A Schur complement for hard-core bosons on a triangle with a tail

The bonds ⟨ij⟩ are 1–2, 1–3, 2–3, 3–4. N bosons, at most one to a site, have H = Σ [V nᵢnⱼ − t(bᵢ†bⱼ + bⱼ†bᵢ)]. Enclose the lowest eigenvalue E₀ for
  (a) N = 2; t = 2 on 3–4 and 1 elsewhere; V = 2 on 1–2, 3–4 and 6 elsewhere
  (b) N = 2; t = 2; V = 3
  (c) N = 2; t = 1; V = 6 on 1–2 and −1 elsewhere

Bounds, including intermediate ones, are rounded outwards (lower ones down, upper ones up). Percentages come from the rounded numbers as printed.

(a) No off-diagonal element is positive, so by Perron–Frobenius some ground state is nonnegative and has every symmetry. Up to the site permutation (1 2), the amplitudes (with their weights) are ψ₁ on 1100 (1), ψ₂ on 1010 (2), ψ₃ on 1001 (2), ψ₄ on 0011 (1). The weight w counts the configurations that share an amplitude. H is symmetric for the squared norm Σ wψ², and ⟨H⟩ = Σ wψ(Hψ)/Σ wψ². On the amplitudes, H acts as
  (Hψ)₁ = 2ψ₁ − 2ψ₂
  (Hψ)₂ = −ψ₁ + 5ψ₂ − 2ψ₃
  (Hψ)₃ = −2ψ₂ − ψ₃ − ψ₄
  (Hψ)₄ = −2ψ₃ + 2ψ₄

Single out ψ₃, which has the lowest diagonal entry. Call its index a, and write Hₐₖ for the coefficient of ψₖ in (Hψ)ₐ. The block Q of the other amplitudes has no positive off-diagonal element. So for any positive vector u, it exceeds the diagonal matrix of the ratios dₖ = (Qu)ₖ/uₖ by a sum of squares. Eliminating those amplitudes then proves H ≥ E, if E is below every dₖ and Σₖ HₐₖHₖₐ/(dₖ − E) ≤ Hₐₐ − E. With u = (1, …, 1) the ratios are 0, 4, 2, and E = −2.14 passes:
  4/(4 + 2.14) + 2/(2 + 2.14) ≤ 1.1346 ≤ −1 + 2.14 = 1.14.

With u = (1, 2, 3) the ratios are −2, 9/2, 2, and E = −2.1 passes:
  4/(9/2 + 2.1) + 2/(2 + 2.1) ≤ 1.0939 ≤ −1 + 2.1 = 1.1.

For an upper bound, ψ = (2, 4, 13, 6) has Hψ = (−4, −8, −27, −14) and ⟨H⟩ = (−8 − 64 − 702 − 84)/(4 + 32 + 338 + 36) = −429/205 ≤ −2.0926. Second-order perturbation theory, Hₐₐ − Σₖ HₐₖHₖₐ/(Hₖₖ − Hₐₐ), gives −1 − 2/3 − 2/3 ≈ −2.333, provably too low.

Hence −2.1 ≤ E₀ ≤ −2.0926, a gap of 0.35% of the trial energy's depth below the best unsymmetrized configuration (at 0). Numerically (uncertified) E₀ ≈ −2.09406, so the lower bound has 80% of the slack.

(b) Now
  (Hψ)₁ = 3ψ₁ − 4ψ₂
  (Hψ)₂ = −2ψ₁ + ψ₂ − 2ψ₃
  (Hψ)₃ = −2ψ₂ − 2ψ₃ − 2ψ₄
  (Hψ)₄ = −4ψ₃ + 3ψ₄

Single out ψ₃. With u = (1, …, 1) the ratios are −1, −1, 3, and E = −4.31 passes:
  4/(−1 + 4.31) + 8/(3 + 4.31) ≤ 2.3029 ≤ −2 + 4.31 = 2.31.

With u = (3, 5, 6) the ratios are −11/3, −1/5, 3, and E = −4.14 passes:
  4/(−1/5 + 4.14) + 8/(3 + 4.14) ≤ 2.1357 ≤ −2 + 4.14 = 2.14.

For an upper bound, ψ = (3, 6, 12, 7) has Hψ = (−15, −24, −50, −27) and ⟨H⟩ = (−45 − 288 − 1200 − 189)/(9 + 72 + 288 + 49) = −861/209 ≤ −4.1196. Second-order perturbation theory gives −2 − 4/3 − 8/5 ≈ −4.933, provably too low.

Hence −4.14 ≤ E₀ ≤ −4.1196, a gap of 0.50% of the trial energy's depth below the best unsymmetrized configuration (at 0). Numerically E₀ ≈ −4.1231, so the lower bound has 83% of the slack.

(c) Now
  (Hψ)₁ = 6ψ₁ − 2ψ₂
  (Hψ)₂ = −ψ₁ − 2ψ₂ − ψ₃
  (Hψ)₃ = −ψ₂ − ψ₃ − ψ₄
  (Hψ)₄ = −2ψ₃ − ψ₄

Single out ψ₂. With u = (1, …, 1) the ratios are 6, −2, −3, and E = −3.12 passes:
  2/(6 + 3.12) + 1/(−2 + 3.12) ≤ 1.1122 ≤ −2 + 3.12 = 1.12.

For an upper bound, ψ = (2, 9, 8, 8) has Hψ = (−6, −28, −25, −24) and ⟨H⟩ = (−12 − 504 − 400 − 192)/(4 + 162 + 128 + 64) = −554/179 ≤ −3.0949. Second-order perturbation theory gives −2 − 1/4 − 1 = −3.25, provably too low.

Hence −3.12 ≤ E₀ ≤ −3.0949, a gap of 1.2% of the trial energy's depth below the best unsymmetrized configuration (at −1). Numerically E₀ ≈ −3.0959, so the lower bound has 96% of the slack.